Ising model on the lattice of corner-sharing octahedra, with J₁, J₂′, J₃, J₄ and h

The infinite lattice of corner-sharing octahedra consists of the integer points (x, y, z) with exactly one odd coordinate, with metric R² = x² + y² + z². Each site has a spin σ = ±1, and H = Σ J σᵢσⱼ − Σ h σᵢ, counting each pair once, with couplings labelled by symmetry class.

class | R² | example | pairs per site
1 | 2 | (1,0,0) to (0,1,0) | 4
2′ | 4 | (−1,0,0) to (1,0,0), ends share 4 class-1 neighbours | 1
3 | 6 | (2,1,0) to (0,0,1) | 8
4 | 8 | (−1,0,0) to (1,2,0), a site at its midpoint | 4

Bound the ground-state energy per site, E₀, for (J₁, J₂′, J₃, J₄, h) = (8, 5, −3, −2, 5), (−12, −5, 3, 1, 5), (12, −4, 1, 2, 23), (5, 1, −1, 1, 35), (−3, −1, 1, 1, 1) and (20, 7, 4, 5, 8).

With spatial averages M = ⟨σ⟩ and C = ⟨σᵢσⱼ⟩, the energy per site is E = 4J₁C₁ + J₂′C₂′ + 8J₃C₃ + 4J₄C₄ − hM. An inequality that holds in every state of a small cluster can be averaged over all the cluster's symmetry images. That makes it a linear constraint on these moments in any configuration, periodic or not. Below, a, b, c, … are the values on a cluster's sites, in order, and brackets give the classes of their pairs. Each step adds a constraint that the last optimum violates, and minimizes E again. The steps were picked from a wider search, with the final certificate known.

For (8, 5, −3, −2, 5), E = −5M + 32C₁ + 5C₂′ − 24C₃ − 8C₄. Term by term, E ≥ −74 at the moments (M, C₁, C₂′, C₃, C₄) = (1, −1, −1, 1, 1).
On the pair a (1,0,0), b (0,1,0) [in class 1], L₁ = ⟨(1−a)(1−b)⟩ = 1 − 2M + C₁ ≥ 0. It was −2 at the last optimum; now linear programming gives E ≥ −69 at (0, −1, −1, 1, 1).
On the triangle a (2,1,0), b (1,2,0), c (0,0,1) [ab in class 1; ac, bc in 3], ⟨(a+b−c)²⟩ = 3 + 2C₁ − 4C₃ ≥ 1, as the sum is odd, so L₂ = 1 + C₁ − 2C₃ ≥ 0. It was −2; now E ≥ −45 at (0, −1, −1, 0, 1).
On (1,0,0), (0,1,0), (0,0,1) [all pairs in class 1], (a+b+c)² ≥ 1 gives L₃ = 1 + 3C₁ ≥ 0. It was −2; now E ≥ −100/3 at (1/3, −1/3, −1, 1/3, 1).
On (−1,0,0), (1,2,0), (0,0,1) [ac in 1; bc in 3; ab in 4], (a−b+c)² ≥ 1 gives L₄ = 1 + C₁ − C₃ − C₄ ≥ 0. It was −2/3; now E ≥ −28 at (1/3, −1/3, −1, 1/3, 1/3).
On (−1,0,0), (1,0,0), (0,2,1) [ab in 2′; ac, bc in 3], (a+b−c)² ≥ 1 gives L₅ = 1 + C₂′ − 2C₃ ≥ 0. It was −2/3; now E ≥ −74/3 at (1/3, −1/3, −1/3, 1/3, 1/3).
On the tetrahedron a (−1,0,0), b (1,0,0), c (0,1,0), d (0,0,1) [ac, ad, bc, bd, cd in 1; ab in 2′], ⟨(a+b+c+d−1)²⟩ = 5 − 8M + 10C₁ + 2C₂′ ≥ 1, so L₆ = 2 − 4M + 5C₁ + C₂′ ≥ 0. It was −4/3; now E ≥ −23 at (0, −1/3, −1/3, 1/3, 1/3).
On a (0,0,−1), b (1,−2,0), c (−1,0,0), d (2,1,0), e (0,0,1) [ac, ce in 1; ae in 2′; ab, ad, be, de in 3; bc in 4; bd, cd in a further class 5, with R² = 10], ⟨(a−b+c−d+e)²⟩ = 5 + 4C₁ + 2C₂′ − 8C₃ − 2C₄ ≥ 1, so L₇ = 2 + 2C₁ + C₂′ − 4C₃ − C₄ ≥ 0. It was −2/3; now E ≥ −41/2 at (1/6, −1/3, 1/3, 1/3, 1/3).
On the regular octahedron a (0,0,−1), b (0,−1,0), c (−1,0,0), d (1,0,0), e (0,1,0), f (0,0,1) [ab, ac, ad, ae, bc, bd, bf, ce, cf, de, df, ef in 1; af, be, cd in 2′], ⟨(a+b+c+d+e+f−1)²⟩ = 7 − 12M + 24C₁ + 6C₂′ ≥ 1, so L₈ = 1 − 2M + 4C₁ + C₂′ ≥ 0. It was −1/3; now E ≥ −59/3 at (0, −1/3, 1/3, 1/3, 1/3).
The certificate is E + 59/3 = (17/4)L₂ + (29/12)L₃ + (11/2)L₄ + (5/2)L₇ + (5/2)L₈, in which no term is negative. From above, a search of periodic cells suggests σ = −1 only at (0,1,0), (1,2,0), (0,0,1), (1,2,2), (0,3,2), (0,0,3), with periods (2,0,2), (2,0,−2), (0,4,0) (12-site cell). Per cell 32 of 48, 4 of 12, 32 of 96 and 16 of 48 pairs are antiparallel, which matches the optimum, so E₀ = −59/3.
Relative to the ordering energy (a uniformly random configuration’s energy minus this one’s), 59/3, the gap went 276%, 251%, 129%, 69%, 42%, 25%, 17%, 4.2%, 0, and dropping one constraint reopens it to 9.6% (L₂), 16% (L₃), 19% (L₄), 8.5% (L₇) or 4.2% (L₈). For general couplings the multipliers are (8J₄ + 3h − 6J₂′ − 16J₃)/4 on L₂, (16J₁ + 2J₂′ + 16J₃ + 8J₄ − 9h)/12 on L₃, (h − 2J₂′ − 8J₄)/2 on L₄, (2J₂′ − h)/2 on L₇ and h/2 on L₈. Varying h alone, the proof holds for 0 ≤ h ≤ 74/9.

For (−12, −5, 3, 1, 5), E = −5M − 48C₁ − 5C₂′ + 24C₃ + 4C₄. With L₁ to L₈, E ≥ −86 at (1, 1, 1, −1, −1).
On (−1,0,0), (1,2,0) [in class 4], L₉ = ⟨(1−a)(1−b)⟩ = 1 − 2M + C₄ ≥ 0. It was −2; now E ≥ −81 at (0, 1, 1, −1, −1).
On (1,0,0), (2,1,0), (0,0,1) [ab, ac in 1; bc in 3], (b+c−a)² ≥ 1 gives L₁₀ = 1 − 2C₁ + C₃ ≥ 0. It was −2; now E ≥ −33 at (0, 1, 1, 1, −1).
On (0,−1,0), (1,0,0), (2,1,0) [ab, bc in 1; ac in 4], (a−b+c)² ≥ 1 gives L₁₁ = 1 − 2C₁ + C₄ ≥ 0. It was −2, but (0, 0, 1, −1, −1) still reaches −33.
On (1,2,0), (0,0,1), (2,1,2) [all pairs in class 3], (a+b+c)² ≥ 1 gives L₁₂ = 1 + 3C₃ ≥ 0. It was −2; now E ≥ −32 at (1/3, 1/3, 1, −1/3, −1/3).
On a (0,0,−1), b (0,−1,0), c (−1,0,0), d (1,2,0), e (2,0,1), f (0,1,2) [ab, ac, bc in 1; ad, be, cf, de, df, ef in 3; ae, bf, cd in 4; af, bd, ce in 5], ⟨(a−b+c+2d+e+f−2)²⟩ = 13 − 20M − 2C₁ + 14C₃ + 4C₄ ≥ 1, so L₁₃ = 6 − 10M − C₁ + 7C₃ + 2C₄ ≥ 0. It was −2/3; now E ≥ −222/7 at (3/7, 3/7, 1, −1/7, −1/7).
On the tetrahedron a (2,1,0), b (0,0,1), c (0,2,1), d (2,1,2) [ad, bc in a further class 2, with R² = 4; ab, ac, bd, cd in 3], ⟨(a+b+c+d−1)²⟩ = 5 − 8M + 8C₃ + 4C₂ ≥ 1, so 1 − 2M + 2C₃ + C₂ ≥ 0. On a (0,−1,0), b (1,0,0), c (2,1,0), d (1,0,2) [ab, bc in 1; bd in 2; ad, cd in 3; ac in 4], ⟨(a−b+c+d−1)²⟩ = 5 − 4M − 4C₁ + 4C₃ + 2C₄ − 2C₂ ≥ 1, so 2 − 2M − 2C₁ + 2C₃ + C₄ − C₂ ≥ 0. Adding these two cancels C₂ and leaves L₁₄ = 3 − 4M − 2C₁ + 4C₃ + C₄ ≥ 0. It was −2/7; now E ≥ −63/2 at (1/2, 1/2, 1, 0, 0).
The certificate is E + 63/2 = L₉ + 21L₁₀ + (9/4)L₁₁ + (3/4)L₁₄ + 5(1 − C₂′). Take σ = −1 only at (1,0,0), (3,0,0), (0,1,0), (0,3,0), (0,0,1), (0,0,3), with periods (4,0,0), (0,4,0), (0,0,4) (24-site cell). Per cell 24 of 96, 0 of 24, 96 of 192 and 48 of 96 pairs are antiparallel, which matches the optimum, so E₀ = −63/2.
Relative to the ordering energy, 63/2, the gap went 173%, 157%, 4.8%, 4.8%, 1.6%, 0.68%, 0, and dropping one constraint reopens it to 1.1% (L₉), 84% (L₁₀), 4.8% (L₁₁) or 0.68% (L₁₄). As C₄ = −L₉ − 2L₁₀ + (3/2)L₁₁ + (1/2)L₁₄, any configuration within ε of E₀ has −ε ≤ C₄ ≤ (2/3)ε.

For (12, −4, 1, 2, 23), E = −23M + 48C₁ − 4C₂′ + 8C₃ + 8C₄. With L₁ to L₁₄, E ≥ −33 at (1/3, −1/3, 1, −1/3, −1/3).
On a (0,0,−1), b (0,−1,0), c (1,0,0), d (2,1,0), e (2,0,1) [ab, ac, bc, cd, ce, de in 1; ad, be in 3; ae, bd in 4], ⟨(a+b+2c+d+e−1)²⟩ = 9 − 12M + 20C₁ + 4C₃ + 4C₄ ≥ 1, so L₁₅ = 2 − 3M + 5C₁ + C₃ + C₄ ≥ 0. It was −4/3; now E ≥ −23 at (−1/3, −1/3, 1, −1/3, −1).
On a (0,0,−1), b (1,0,0), c (0,1,0), d (2,1,0), e (1,2,0), f (0,0,1), g (2,0,1), add these lines, whose means follow the arrows:
  −(a + b + c + d + e + g) → −6M
  ab + ac + bc + bd + bg + ce + de + dg → 8C₁
  −2af → −2C₂′
  ad + ae + cg + eg → 4C₃
  3ag → 3C₄
  be + cd − 2fg → 0, in class 2
Over 2⁷ states the least sum is −5, so L₁₆ = 5 − 6M + 8C₁ − 2C₂′ + 4C₃ + 3C₄ ≥ 0. It was −2; now E ≥ −203/9 at (1/9, −1/3, 1, 1/3, −1/3).
On a (−1,0,0), b (1,0,0), c (−2,1,0), d (0,1,0), e (1,2,0) [ac, ad, bd, de in 1; be, cd in 2; ab in 2′; ae in 4; bc, ce in 5], ⟨(2a−b+c+d+e−1)²⟩ = 9 − 8M + 8C₁ − 4C₂′ + 4C₄ ≥ 1, so L₁₇ = 2 − 2M + 2C₁ − C₂′ + C₄ ≥ 0. It was −2/9; now E ≥ −45/2 at (1/6, −1/3, 1, 1/6, 0).
The certificate is E + 45/2 = (7/2)L₃ + 7L₁₅ + (1/4)L₁₆ + (1/4)L₁₇ + (13/4)(1 − C₂′). Take σ = −1 only at (1,0,0), (3,0,0), (1,2,0), (3,2,0), (0,0,1), (2,1,2), (1,2,2), (3,2,2), (2,3,2), (0,0,3), with periods (4,0,0), (0,4,0), (0,0,4) (24-site cell). Per cell 64 of 96, 0 of 24, 80 of 192 and 48 of 96 pairs are antiparallel, which matches the optimum, so E₀ = −45/2.
Relative to the ordering energy, 45/2, the gap went 47%, 2.2%, 0.25%, 0, and dropping one constraint reopens it to 29% (L₃), 5.2% (L₁₅), 2.2% (L₁₆) or 0.25% (L₁₇). The simpler choice of σ = −1 only where x ≡ 1 mod 2 (3-site cell) has moments (1/3, −1/3, 1, −1/3, 1), so the certificate's nonzero term is L₁₇ = 2/3, and it lies (1/4)·(2/3) = 1/6 above the lower bound.

For (5, 1, −1, 1, 35), E = −35M + 20C₁ + C₂′ − 8C₃ + 4C₄. With L₁ to L₁₇, E ≥ −43/2 at (1/2, 0, 0, 1/2, 0).
On a (0,0,−1), b (0,−1,0), c (−1,0,0), d (1,0,0), e (0,1,0), f (2,1,0), g (1,2,0), k (2,0,1), add:
  −2a − 3(b + f + g) − 5(c + d + e) → −26M
  3(ce + eg) + 2(ad + dk) + bc + bd + de + df + fg → 15C₁
  be + cd → 2C₂′
  −2(ag + ek) − 4gk → −8C₃
  3cg + 2ak + bf → 6C₄
  ef − dg → 0, in class 2
  bg + cf − 2ck → 0, in class 5
Over 2⁸ states the least sum is −15, so L₁₈ = 15 − 26M + 15C₁ + 2C₂′ − 8C₃ + 6C₄ ≥ 0. It was −2; now E ≥ −41/2 at (1/2, 0, 1, 1/2, 0).
The certificate is E + 41/2 = (73/8)L₁ + (3/2)L₂ + (1/4)L₉ + (5/8)L₁₈ + (1/4)(1 − C₂′). Take σ = −1 only at (2,1,0), (2,3,0), (0,0,1), (1,2,2), (3,2,2), (0,0,3), with periods (4,0,0), (0,4,0), (0,0,4) (24-site cell). Per cell 48 of 96, 0 of 24, 48 of 192 and 48 of 96 pairs are antiparallel, which matches the optimum, so E₀ = −41/2.
Relative to the ordering energy, 41/2, the gap went 4.9%, 0, and dropping one constraint reopens it to 24% (L₁), 2.4% (L₂), 0.49% (L₉) or 4.9% (L₁₈). The simpler choice of σ = −1 only at (0,1,0), (0,0,1), (1,2,2), with periods (2,0,0), (0,4,0), (0,0,4) (12-site cell) has moments (1/2, 1/12, 1/3, 5/12, 0), so the certificate's nonzero terms are L₁ = 1/12, L₂ = 1/4, L₁₈ = 7/12 and 1 − C₂′ = 2/3, and it lies (73/8)·(1/12) + (3/2)·(1/4) + (5/8)·(7/12) + (1/4)·(2/3) = 5/3 above the lower bound.

For (−3, −1, 1, 1, 1), E = −M − 12C₁ − C₂′ + 8C₃ + 4C₄. With L₁ to L₁₈, E ≥ −55/6 at (1/6, 1/3, 1, −1/3, −1/3).
On (−1,0,0), (1,0,0), (1,2,0) [bc in 2; ab in 2′; ac in 4], (a−b+c)² ≥ 1 gives 1 − C₂′ + C₄ − C₂ ≥ 0. On (1,0,0), (3,0,0), (0,2,1) [ab in 2′; ac in 3; bc in a further class 7, with R² = 14], (a−b+c)² ≥ 1 gives 1 − C₂′ + C₃ − C₇ ≥ 0. On the tetrahedron a (−1,0,0), b (1,2,0), c (0,1,2), d (2,1,2) [cd in 2; ac, bc, bd in 3; ab in 4; ad in 7], ⟨(a+b+c+d−1)²⟩ = 5 − 8M + 6C₃ + 2C₄ + 2C₂ + 2C₇ ≥ 1, so 2 − 4M + 3C₃ + C₄ + C₂ + C₇ ≥ 0. Adding these three cancels C₂ and C₇ and leaves 4 − 4M − 2C₂′ + 4C₃ + 2C₄ ≥ 0, or L₁₉ = 2 − 2M − C₂′ + 2C₃ + C₄ ≥ 0. It was −1/3; now E ≥ −9 at (0, 1/3, 1, −1/3, −1/3).
The certificate is E + 9 = (5/2)L₁₀ + (7/2)L₁₁ + (3/2)L₁₂ + (1/2)L₁₉ + (1/2)(1 − C₂′). Take σ = −1 only at (1,0,0), (0,1,0), (0,3,0), (0,0,1), (1,0,2), (0,0,3), with periods (2,0,2), (2,0,−2), (0,4,0) (12-site cell). Per cell 16 of 48, 0 of 12, 64 of 96 and 32 of 48 pairs are antiparallel, which matches the optimum, so E₀ = −9.
Relative to the ordering energy, 9, the gap went 1.9%, 0, and dropping one constraint reopens it to 31% (L₁₀), 26% (L₁₁), 33% (L₁₂) or 1.9% (L₁₉). For general couplings the multipliers are (h − 4J₁ − 8J₄)/2 on L₁₀, (8J₄ − h)/2 on L₁₁, (4J₁ + 16J₃ + 8J₄ − 3h)/6 on L₁₂, h/2 on L₁₉ and (−2J₂′ − h)/2 on (1 − C₂′). Varying h alone, the proof holds for 0 ≤ h ≤ 2.

For (20, 7, 4, 5, 8), E = −8M + 80C₁ + 7C₂′ + 32C₃ + 20C₄. With L₁ to L₁₉, E ≥ −59 at (−2/3, −1/3, −1, −1/3, −1).
On the sites of L₁₅, ⟨(a+b+c+d+e)²⟩ = 5 + 12C₁ + 4C₃ + 4C₄ ≥ 1, so L₂₀ = 1 + 3C₁ + C₃ + C₄ ≥ 0. It was −4/3; now E ≥ −97/3 at (−2/3, −1/3, −1, −1/3, 1/3).
On a (2,0,−1), b (0,−1,0), c (1,0,0), d (0,1,0), e (2,0,1) [ac, bc, cd, ce in 1; ae, bd in 2′; ab, ad, be, de in 3], ⟨(a+b+c+d+e)²⟩ = 5 + 8C₁ + 4C₂′ + 8C₃ ≥ 1, so L₂₁ = 1 + 2C₁ + C₂′ + 2C₃ ≥ 0. It was −4/3; now E ≥ −433/15 at (4/15, −1/15, −1/5, −1/3, −7/15).
On a (0,0,−1), b (2,0,−1), c (0,−1,0), d (2,−1,0), e (−1,0,0), f (1,0,0), g (3,0,0), k (0,1,0), l (2,1,0), m (0,0,1), o (2,0,1), add:
  −(a + b + c + d + e + g + k + l + m + o) − 2f → −12M
  2(af + bf + cf + df + fk + fl + fm + fo) + ac + ae + ak + bd + bg + bl + ce + cm + dg + do + ek + em + gl + go + km + lo → 32C₁
  am + bo + ck + dl + ef + fg → 6C₂′
  ad + al + bc + bk + co + dm + ko + lm → 8C₃
  ao + bm + cl + dk → 4C₄
Over 2¹¹ states the least sum is −10, so L₂₂ = 5 − 6M + 16C₁ + 3C₂′ + 4C₃ + 2C₄ ≥ 0. It was −8/15; now E ≥ −85/3 at (0, −1/3, 1/3, −1/3, 1/3).
The certificate is E + 85/3 = L₈ + (4/3)L₁₂ + 18L₂₀ + 3L₂₁ + L₂₂. Take σ = −1 only at (0,1,0), (0,0,1), (0,1,2), with periods (2,0,0), (0,2,0), (0,0,4) (6-site cell). Per cell 16 of 24, 2 of 6, 32 of 48 and 8 of 24 pairs are antiparallel, which matches the optimum, so E₀ = −85/3.
Relative to the ordering energy, 85/3, the gap went 108%, 14%, 1.9%, 0, and dropping one constraint reopens it to 1.7% (L₁₂), 82% (L₂₀), 14% (L₂₁) or 1.9% (L₂₂). Dropping just L₈ costs nothing. As C₁ = −1/3 + (3/2)L₈ + (1/3)L₁₂ + L₂₀ − (1/2)L₂₂, any configuration within ε of E₀ has −1/3 − (1/2)ε ≤ C₁ ≤ −1/3 + (3/2)ε.

The searches whose results were kept took 0.6 s, with candidate clusters and inequalities already listed.